Handy–Bessis bounds for a linear rotor in the potential 20 cos³θ − 4 cos⁶θ, with M = 1

A linear rigid rotor at an angle θ to a field has H = J² + V, with V = 20 cos³θ − 4 cos⁶θ, in units of its rotational constant. Its angular momentum about the field is M = 1, and J is not truncated. Bound the lowest level of this sector, E₀.

Bounds, including derived ones, are rounded outwards (lower ones down, upper ones up). Widths and widening factors come from the printed numbers, and keep two significant digits.

Let z = cos θ, with a prime for d/dz. The lowest state has no node, so μₜ = ∫zᵗ Gψ dz, with G = (1 − z²)^(1/2), are the moments of a positive measure. For a test function Gh, (H − E)Gh = GR with
  R = (z² − 1)h″ + 4zh′ + (−4z⁶ + 20z³ + 2 − E)h.
At E = E₀, ∫GRψ dz = 0. Taking h = zᵗ gives
  −4μₜ₊₆ + 20μₜ₊₃ + [(t + 1)(t + 2) − E]μₜ − t(t − 1)μₜ₋₂ = 0
With μ₀ = 1, in terms of E, μ₁, μ₂, μ₃, μ₄ and μ₅,
  μ₆ = 0.5 − 0.25E + 5μ₃
  μ₇ = 1.5μ₁ − 0.25Eμ₁ + 5μ₄
  μ₈ = −0.5 + 3μ₂ − 0.25Eμ₂ + 5μ₅
  μ₉ = 2.5 − 1.25E − 1.5μ₁ + 30μ₃ − 0.25Eμ₃

Their Hankel matrix must be positive, also when weighted by 1 − z². For instance,
  μ₄μ₆ − μ₅² = 0.5μ₄ − 0.25Eμ₄ + 5μ₃μ₄ − μ₅² ≥ 0
  μ₆μ₈ − μ₇² = (−4 + 2E + 24μ₂ − 14Eμ₂ + E²μ₂ − 40μ₃ + 40μ₅ − 20Eμ₅ − 36μ₁² + 12Eμ₁² − E²μ₁² − 240μ₁μ₄ + 40Eμ₁μ₄ + 240μ₂μ₃ − 20Eμ₂μ₃ + 400μ₃μ₅ − 400μ₄²)/16 ≥ 0
Where that fails, some h has R > 0, which the integral above forbids at E₀. At E = −4.6,
  h = z⁶ + 0.4z² − 0.04z + 0.13
  h′ = 6z⁵ + 0.8z − 0.04
  h″ = 30z⁴ + 0.8
  R = −4z¹² + 20z⁹ − 1.6z⁸ + 0.16z⁷ + 60.08z⁶ + 8z⁵ − 30.8z⁴ + 2.6z³ + 6.64z² − 0.424z + 0.058
R is positive for −1 < z < 1, with minimum 0.033 at z ≈ −0.656. As h > 0 too, the local energy E + R/h exceeds E, and E₀ > −4.6 (Barta).
At E = −3.6,
  h = z⁸ − 0.5z⁶ − 0.6z⁵ + 0.6z⁴ − 0.27z³ + 0.3z² − 0.21z + 0.126
  h′ = 8z⁷ − 3z⁵ − 3z⁴ + 2.4z³ − 0.81z² + 0.6z − 0.21
  h″ = 56z⁶ − 15z⁴ − 12z³ + 7.2z² − 1.62z + 0.6
  R = −4z¹⁴ + 2z¹² + 22.4z¹¹ − 2.4z¹⁰ − 8.92z⁹ + 80.4z⁸ + 12.84z⁷ − 91.704z⁶ − 21.36z⁵ + 30.96z⁴ + 8.148z³ − 2.52z² − 0.396z + 0.1056
R is positive for −1 < z < 1, with minimum 0.0041 at z ≈ −0.364. Also h > 0, so E₀ > −3.6.
At E = 0,
  h = −z⁴ + 2z³ − z² + z − 0.2
  h′ = −4z³ + 6z² − 2z + 1
  h″ = −12z² + 12z − 2
  R = 4z¹⁰ − 8z⁹ + 4z⁸ − 24z⁷ + 40.8z⁶ − 20z⁵ − 10z⁴ + 36z³ − 6z + 1.6
R is positive for −1 < z < 1, with minimum 0.43 at z ≈ −0.595. Here h changes sign at z ≈ 0.232. Kept only where h < 0, so that hR < 0, the test function is a trial state of energy below E, so E₀ < 0.
At E = −3.3,
  h = −z⁸ + z⁷ + 0.6z⁵ − z⁴ + z³ − 0.66z² + 0.59z − 0.243
  h′ = −8z⁷ + 7z⁶ + 3z⁴ − 4z³ + 3z² − 1.32z + 0.59
  h″ = −56z⁶ + 42z⁵ + 12z³ − 12z² + 6z − 1.32
  R = 4z¹⁴ − 4z¹³ − 22.4z¹¹ + 24z¹⁰ − 4z⁹ − 78.66z⁸ + 52.94z⁷ + 76.972z⁶ − 28.02z⁵ − 21.5z⁴ + 6.44z³ + 1.902z² − 0.513z + 0.0321
R is positive for −1 < z < 1, with minimum 0.0038 at z ≈ 0.107. Here h changes sign at z ≈ 0.564, so E₀ < −3.3.
The table has the best bounds found as more moments are used, each with an exactly checked h. Diagonalization guides the search for E. The interval's width is relative to the first excitation energy in this sector, E₁ − E₀ ≈ 7.56.

moments up to | matrix size | E₀ | width | seconds
z⁶ | 4 | [−22.1, 18.1] | 5.3 | 0.04
z⁸ | 5 | [−11.9, 2.3] | 1.9 | 0.04
z¹⁰ | 6 | [−6.9, −0.9] | 0.79 | 0.04
z¹² | 7 | [−4.3, −2.8] | 0.20 | 0.05
z¹⁴ | 8 | [−3.58, −3.33] | 0.033 | 0.05
z¹⁶ | 9 | [−3.454, −3.422] | 0.0042 | 0.06
z²⁰ | 11 | [−3.43637, −3.43602] | 4.6×10⁻⁵ | 0.1
z²⁴ | 13 | [−3.4361827, −3.4361804] | 3.0×10⁻⁷ | 0.1
z²⁸ | 15 | [−3.43618148, −3.43618146] | 2.6×10⁻⁹ | 0.2

With moments up to z¹⁴: leaving out the matrix weighted by 1 − z² widens the interval to [−58.7, −2.7], by a factor of 220.

Perturbation theory about the free rotor multiplies its lowest state by 1 + h₁ + h₂ + …, with
  h₁ = (−315z + 18z² − 210z³ + 15z⁴ + 14z⁶)/189
Its partial sums, of the terms as rounded, compare with the best bounds on E₀ as follows.

order | energy term | sum | (sum − nearer bound)/(E₁ − E₀)
0 and 1 | 38/21 ≈ 1.810 | 1.810 | 0.69
2 | ≈ −3.933 | −2.123 | 0.17
3 | ≈ −1.137 | −3.260 | 0.023
4 | ≈ −1.708 | −4.968 | −0.20
5 | ≈ −0.294 | −5.262 | −0.24
6 | ≈ 1.609 | −3.653 | −0.029

Let E* be the lowest level for M = 2. With test functions (1 − z²) h,
  R = (z² − 1)h″ + 6zh′ + (−4z⁶ + 20z³ + 6 − E)h
  −4μₜ₊₆ + 20μₜ₊₃ + [(t + 2)(t + 3) − E]μₜ − t(t − 1)μₜ₋₂ = 0
  μ₆ = 1.5 − 0.25E + 5μ₃
  μ₇ = 3μ₁ − 0.25Eμ₁ + 5μ₄
  μ₈ = −0.5 + 5μ₂ − 0.25Eμ₂ + 5μ₅
At E = 3.6,
  h = z⁶ − 0.4z³ + 0.3z² − 0.2z + 0.3
  h′ = 6z⁵ − 1.2z² + 0.6z − 0.2
  h″ = 30z⁴ − 2.4z + 0.6
  R = −4z¹² + 21.6z⁹ − 1.2z⁸ + 0.8z⁷ + 59.2z⁶ + 6z⁵ − 34z⁴ − 4.56z³ + 4.92z² + 0.72z + 0.12
R is positive for −1 < z < 1, with minimum 0.060 at z ≈ −0.582. Also h > 0, so E* > 3.6.
At E = 4.6,
  h = −z⁶ + 2z⁵ − 2z⁴ + 2z³ − 1.3z² + 1.8z − 1.75
  h′ = −6z⁵ + 10z⁴ − 8z³ + 6z² − 2.6z + 1.8
  h″ = −30z⁴ + 40z³ − 24z² + 12z − 2.6
  R = 4z¹² − 8z¹¹ + 8z¹⁰ − 28z⁹ + 45.2z⁸ − 47.2z⁷ − 20.4z⁶ + 76.8z⁵ − 8.8z⁴ − 24.2z³ + 3.98z² + 1.32z + 0.15
R is positive for −1 < z < 1, with minimum 0.068 at z ≈ 0.511. Here h < 0, so the local energy E + R/h is below E, and E* < 4.6.
Moments up to z²⁸ put E* in [4.31590805, 4.31590807], and E* − E₀ in [7.75208951, 7.75208955].